Ising model on the centred rectangular lattice, with J₁, J₂, J₅ and J₆

The infinite centred rectangular lattice consists of the integer points (x, y) with x + y even, with metric R² = x² + 2y². Each site has a spin σ = ±1, and H = Σ J σᵢσⱼ, counting each pair once, with couplings labelled by symmetry class.

class | R² | example | pairs per site
1 | 3 | (0,0) to (1,1) | 2
2 | 4 | (0,0) to (2,0) | 1
5 | 12 | (0,0) to (2,2) | 2
6 | 16 | (0,0) to (4,0) | 1

Bound the ground-state energy per site, E₀, for (J₁, J₂, J₅, J₆) = (−3, 2, 1, 1), (4, 1, 1, 1), (6, −5, 4, 3), (3, 2, −2, 1) and (3, 2, 1, −1).

With spatial averages C = ⟨σᵢσⱼ⟩, the energy per site is E = 2J₁C₁ + J₂C₂ + 2J₅C₅ + J₆C₆. An inequality that holds in every state of a small cluster can be averaged over all the cluster's symmetry images. That makes it a linear constraint on these moments in any configuration, periodic or not. Below, a, b, c, … are the values on a cluster's sites, in order, and brackets give the classes of their pairs. Each step adds a constraint that the last optimum violates, and minimizes E again. The steps were picked from a wider search, with the final certificate known.

For (−3, 2, 1, 1), E = −6C₁ + 2C₂ + 2C₅ + C₆. Term by term, E ≥ −11 at the moments (C₁, C₂, C₅, C₆) = (1, −1, −1, −1).
On the straight row a (0,0), b (1,1), c (2,2) [ab, bc in class 1; ac in 5], ⟨(a−b+c)²⟩ = 3 − 4C₁ + 2C₅ ≥ 1, as the sum is odd, so L₁ = 1 − 2C₁ + C₅ ≥ 0. It was −2 at the last optimum; now linear programming gives E ≥ −7 at (1, −1, 1, −1).
On the triangle a (0,0), b (2,0), c (1,1) [ac, bc in 1; ab in 2], (a+b−c)² ≥ 1 gives L₂ = 1 − 2C₁ + C₂ ≥ 0. It was −2; now E ≥ −5 at (0, −1, −1, −1).
On (−2,0), (0,0), (2,0) [ab, bc in 2; ac in 6], (a+b+c)² ≥ 1 gives L₃ = 1 + 2C₂ + C₆ ≥ 0. It was −2; now E ≥ −4 at (1/2, 0, 0, −1).
The certificate is E + 4 = 2L₁ + L₂ + (1/2)L₃ + (1/2)(1 + C₆), in which no term is negative. From above, a search of periodic cells suggests σ = −1 only where x − y ≡ 0, 2 mod 8 (4-site cell). Per cell 2 of 8, 2 of 4, 4 of 8 and 4 of 4 pairs are antiparallel, which matches the optimum, so E₀ = −4.
Relative to the ordering energy (a uniformly random configuration’s energy minus this one’s), 4, the gap went 175%, 75%, 25%, 0, and dropping one constraint reopens it to 75% (L₁), 25% (L₂) or 25% (L₃). For general couplings the multipliers are 2J₅ on L₁, −J₁ − 2J₅ on L₂, (J₁ + J₂ + 2J₅)/2 on L₃ and (2J₆ − J₁ − J₂ − 2J₅)/2 on (1 + C₆). Varying J₂ alone, the proof holds for 1 ≤ J₂ ≤ 3. Above 3 the structure is beaten by σ = −1 only where x ≡ 0, 1 mod 4 (4-site cell), with moments (0, −1, −1, 1).

For (4, 1, 1, 1), E = 8C₁ + C₂ + 2C₅ + C₆. With L₁ to L₃, E ≥ −11 at (−1, 0, −1, −1).
On the sites of L₁, (a+b+c)² ≥ 1 gives L₄ = 1 + 2C₁ + C₅ ≥ 0. It was −2; now E ≥ −7 at (−1, 0, 1, −1).
On (−2,0), (2,0), (0,2) [ac, bc in 5; ab in 6], (a+b−c)² ≥ 1 gives L₅ = 1 − 2C₅ + C₆ ≥ 0. It was −2; now E ≥ −6 at (−1, −1, 1, 1).
On the sites of L₂, (a+b+c)² ≥ 1 gives L₆ = 1 + 2C₁ + C₂ ≥ 0. It was −2; now E ≥ −5 at (−1/2, 0, 0, −1).
The certificate is E + 5 = (1/4)L₃ + (7/2)L₄ + (3/4)L₅ + (1/2)L₆. Take σ = −1 only where 3x − y ≡ 0, 2 mod 8 (4-site cell). Per cell 6 of 8, 2 of 4, 4 of 8 and 4 of 4 pairs are antiparallel, which matches the optimum, so E₀ = −5.
Relative to the ordering energy, 5, the gap went 120%, 40%, 20%, 0, and dropping one constraint reopens it to 100% (L₄), 20% (L₅) or 20% (L₆). Dropping just L₃ costs nothing. The simpler choice of σ = −1 only where x ≡ 0 mod 2 (2-site cell) has moments (−1, 1, 1, 1), so the certificate's nonzero term is L₃ = 4, and it lies (1/4)·4 = 1 above the lower bound.

For (6, −5, 4, 3), E = 12C₁ − 5C₂ + 8C₅ + 3C₆. With L₁ to L₆, E ≥ −16 at (0, 1, −1, −1).
On the sites of L₃, (a−b+c)² ≥ 1 gives L₇ = 1 − 2C₂ + C₆ ≥ 0. It was −2; now E ≥ −11 at (0, 0, −1, −1).
On the sites of L₅, (a+b+c)² ≥ 1 gives L₈ = 1 + 2C₅ + C₆ ≥ 0. It was −2; now E ≥ −10 at (0, 1, −1, 1).
The certificate is E + 10 = 6L₄ + (5/2)L₇ + (1/2)L₈ + (1 + C₅). Take σ = −1 only where y ≡ 0, 1 mod 4 (4-site cell). Per cell 4 of 8, 0 of 4, 8 of 8 and 0 of 4 pairs are antiparallel, which matches the optimum, so E₀ = −10.
Relative to the ordering energy, 10, the gap went 60%, 10%, 0, and dropping one constraint reopens it to 120% (L₄), 40% (L₇) or 10% (L₈). As C₂ = 1 − (1/2)L₇ + (1/2)L₈ − (1 + C₅), and C₂ ≤ 1 always, any configuration within ε of E₀ has 1 − ε ≤ C₂ ≤ 1.

For (3, 2, −2, 1), E = 6C₁ + 2C₂ − 4C₅ + C₆. With L₁ to L₈, E ≥ −7 at (−1, 1, 1, 1).
The certificate is E + 7 = L₅ + 2L₆ + 2(1 + C₁) + 2(1 − C₅). Take σ = −1 only where x ≡ 0 mod 2 (2-site cell). Per cell 4 of 4, 0 of 2, 0 of 4 and 0 of 2 pairs are antiparallel, which matches the optimum, so E₀ = −7.
Relative to the ordering energy, 7, dropping one constraint reopens the gap to 14% (L₅) or 57% (L₆). As C₆ = 1 + L₅ − 2(1 − C₅), and C₆ ≤ 1 always, any configuration within ε of E₀ has 1 − ε ≤ C₆ ≤ 1.

For (3, 2, 1, −1), E = 6C₁ + 2C₂ + 2C₅ − C₆. With L₁ to L₈, E ≥ −5 at (0, −1, −1, 1).
The certificate is E + 5 = 2L₄ + L₆ + (1 + C₂) + (1 − C₆). Take σ = −1 only where x ≡ 0, 1 mod 4 (4-site cell). Per cell 4 of 8, 4 of 4, 8 of 8 and 0 of 4 pairs are antiparallel, which matches the optimum, so E₀ = −5.
Relative to the ordering energy, 5, dropping one constraint reopens the gap to 40% (L₄) or 40% (L₆). For general couplings the multipliers are 2J₅ on L₄, J₁ − 2J₅ on L₆, J₂ + 2J₅ − J₁ on (1 + C₂) and −J₆ on (1 − C₆). Varying J₆ alone, the proof holds for J₆ ≤ 0.

The searches whose results were kept took 0.3 s.